Is there a complete gap above band 1 of a hexagonal lattice with space group P6̄m2?

An atom in the infinite continuum has H = −∇² + V with

V = −0.4 [sin x − sin y − sin(x − y)] + 0.3 [cos x + cos y + cos(x − y)] cos z.

The coordinates are the phases bᵢ·r of the cell's reciprocal basis, so ∇² = ∂x² + ∂x∂y + ∂y² + 0.5∂z², with energies in units of ħ²b₁²/2m. Reciprocal vectors G = (h, j, l) have integer entries, and |G|² = h² + hj + j² + 0.5l². Bound Δ = min E₂(k) − max E₁(k), over the whole Brillouin zone of the primitive cell.

Bounds are rounded outwards (lower ones down, upper ones up), and squared distances are rounded up. Percentages and bounds on Δ come from the printed numbers, unless marked “before rounding” or “by slope”.

Term by term V ≥ −(0.4×3 + 0.3×3) = −2.1, and subdividing the cell proves V ≥ v = −1.49. Treated as separate oscillators (uncertified), the wells give Δ ≈ 0.45.

well at (in units of π) | per primitive cell | V | curvatures κ | quanta √(2κ) | lowest level
(2/3, 4/3, 0) | 1 | −1.49 | 0.225, 0.745, 0.745 | 0.671, 1.22, 1.22 | 0.07
(0, 0, 1) | 1 | −0.90 | 0.450, 0.450, 0.450 | 0.949, 0.949, 0.949 | 0.52

Symmetry and time reversal leave 1/24 of the zone, a polyhedron with corners Γ = (0, 0, 0), A = (0, 0, 1/2), M = (1/2, 0, 0), K = (1/3, 1/3, 0), L = (1/2, 0, 1/2) and H = (1/3, 1/3, 1/2), where |k|² ≤ 11/24. Plane waves up to a cutoff give upper bounds. On the rest H(k) ≥ d(G) = (|G| − |k|max)² − 1.49. If every d exceeds 0.3, subtracting Σ V|G⟩⟨G|V/(d − 0.3) over them (Schur) gives a lower matrix, whose levels below 0.3 are lower bounds at every k. Where a coarse search puts the edges, the two matrices give:

G² up to | waves | least d | E₁ at H | E₂ at A
2 | 23 | (√3 − 0.677)² − 1.49 ≈ −0.4 | ≤ −0.0728, no lower bound | ≤ −0.0653, no lower bound
4.5 | 73 | (√5 − 0.677)² − 1.49 ≈ 0.9 | [−0.1663, −0.1526] | [−0.0848, −0.0831]
7.5 | 157 | (√8 − 0.677)² − 1.49 ≈ 3.1 | [−0.15671, −0.15638] | [−0.083589, −0.083569]
11.5 | 273 | (√12 − 0.677)² − 1.49 ≈ 6.3 | [−0.156584, −0.156572] | [−0.0835783, −0.0835779]

With 273 waves, the symmetry points and corners show that Δ ≤ −0.0835 + 0.1566 = 0.0731:

k | levels for V = 0 | E₁ | E₂
Γ | 0, 1/2 (×2) | [−0.2814, −0.2813] | [0.1748, 0.1749]
A | 1/8 (×2) | [−0.2131, −0.2130] | [−0.0836, −0.0835]
M | 1/4 (×2) | [−0.2122, −0.2120] | [0.1753, 0.1754]
K | 1/3 (×3) | [−0.2018, −0.2017] | [0.1814, 0.1815]
L | 3/8 (×4) | [−0.1635, −0.1634] | [0.0444, 0.0445]
H | 11/24 (×6) | [−0.1566, −0.1565] | [0.0775, 0.0776]

In between, use that H(k) − |k|² is affine in k. Cut the domain into eight cells and freeze the lowest state of each centre. Its energy is at least E₁ and convex in k, so the corners prove E₁ ≤ −0.0664:

corners (worst 6 cells) | top Ritz value there
(1/4, 0, 1/4), A, L, (1/6, 1/6, 1/4) | −0.2178, −0.1534, −0.0664, −0.2036
(1/6, 1/6, 1/4), A, L, H | −0.1844, −0.1156, −0.1037, −0.0669
(1/6, 1/6, 1/4), M, K, H | −0.1681, −0.1701, −0.1741, −0.0838
(1/6, 1/6, 1/4), M, L, H | −0.1678, −0.1662, −0.1199, −0.0865
(1/4, 0, 1/4), M, L, (1/6, 1/6, 1/4) | −0.2072, −0.1739, −0.0957, −0.1937
Γ, M, K, (1/6, 1/6, 1/4) | −0.1950, −0.1556, −0.1130, −0.2099

For E₂, cut the domain afresh, and in each cell add to the lower matrix a large multiple of the projector on the centre's lowest state. That has rank one, so the least eigenvalue μ is still at most E₂. For any point c, μ − |k − c|² is concave in k, so its least value at the corners bounds the whole cell. With rounded entries this gives E₂ ≥ −0.1094:

corners (worst 6 cells) | μ there | c | squared distance to c | least difference
(0, 0, 1/4), A, (1/4, 0, 1/4), (1/6, 1/6, 1/4) | 0.0147, −0.1094, 0.0541, 0.0663 | A | 0.0313, 0, 0.0938, 0.1146 | −0.1094
(1/6, 1/6, 1/4), A, L, (1/6, 1/6, 1/2) | 0.0422, −0.0880, 0.0378, −0.0275 | (0.12, 0, 0.5) | 0.0690, 0.0144, 0.1444, 0.0378 | −0.1066
(1/4, 0, 1/4), A, (1/4, 0, 1/2), (1/6, 1/6, 1/4) | 0.0486, −0.0988, −0.0548, 0.0620 | (0.04, 0, 0.5) | 0.0754, 0.0016, 0.0441, 0.0962 | −0.1004
(1/4, 0, 1/4), (1/4, 0, 1/2), L, (1/6, 1/6, 1/4) | 0.0438, −0.0509, 0.0260, 0.0575 | (1/4, 0, 1/2) | 0.0313, 0, 0.0625, 0.0521 | −0.0509
Γ, M, K, H | 0.1654, 0.1603, 0.1614, 0.0157 | (0.22, 0.22, 0.33) | 0.1997, 0.1197, 0.0930, 0.0530 | −0.0373
Γ, M, L, H | 0.1593, 0.1606, 0.0053, 0.0326 | (0.3, 0.11, 0.35) | 0.1964, 0.0914, 0.0414, 0.0697 | −0.0371

Conversely, E₁ ≥ −0.156584 at H and E₂ ≤ −0.0835779 at A, so Δ ≤ 0.0730061. The slack is the distance to that, as a share of its size. Now bisect the worst cell repeatedly, each half keeping its parent's bound if that is better. Here the corner values and distances aren't rounded. For comparison, the last column uses only that √(E + 1.49) has slope at most 1 in k, with at least as many cells.

cells | max E₁ ≤ | min E₂ ≥ | Δ ≥ | slack | time | Δ ≥, by slope
3 + 3 | −0.0086 | −0.1220 | −0.1134 | 255% | 0.6 s | −1.7164
8 + 8 | −0.0664 | −0.1094 | −0.0430 | 159% | 2.2 s | −1.2943
40 + 40 | −0.1331 | −0.0838 | 0.0493 | 32% | 11 s | −0.6261
200 + 40 | −0.15607 | −0.08376 | 0.07231 | 0.95% | 20 s | −0.2512
800 + 40 | −0.15657 | −0.08376 | 0.07281 | 0.27% | 46 s | −0.0945

So 0.07281 ≤ Δ ≤ 0.0730061, and the gap is complete. Before rounding, the cutoff's uncertainty in the two levels behind the upper bound makes up 6.1% of this interval. Discarding the cells whose bounds rule them out puts the maximum within 0.033 of H and the minimum within 0.073 of A, up to symmetry, so the gap is indirect. The oscillator estimate is about 6.2 times the gap.

The same proof at other depths gives:

V scaled by | max E₁ | min E₂ | Δ
0.25 | [0.3389, 0.3390] | [0.1082, 0.1084] | [−0.2308, −0.2305]
0.5 | [0.1940, 0.1941] | [0.0638, 0.0640] | [−0.1303, −0.1300]
0.75 | [0.0276, 0.0278] | [−0.0015, −0.0014] | [−0.0293, −0.0290]
1 | [−0.156584, −0.15657] | [−0.08376, −0.0835779] | [0.07281, 0.0730061]

The gap opens between 0.75 and 1 times this depth.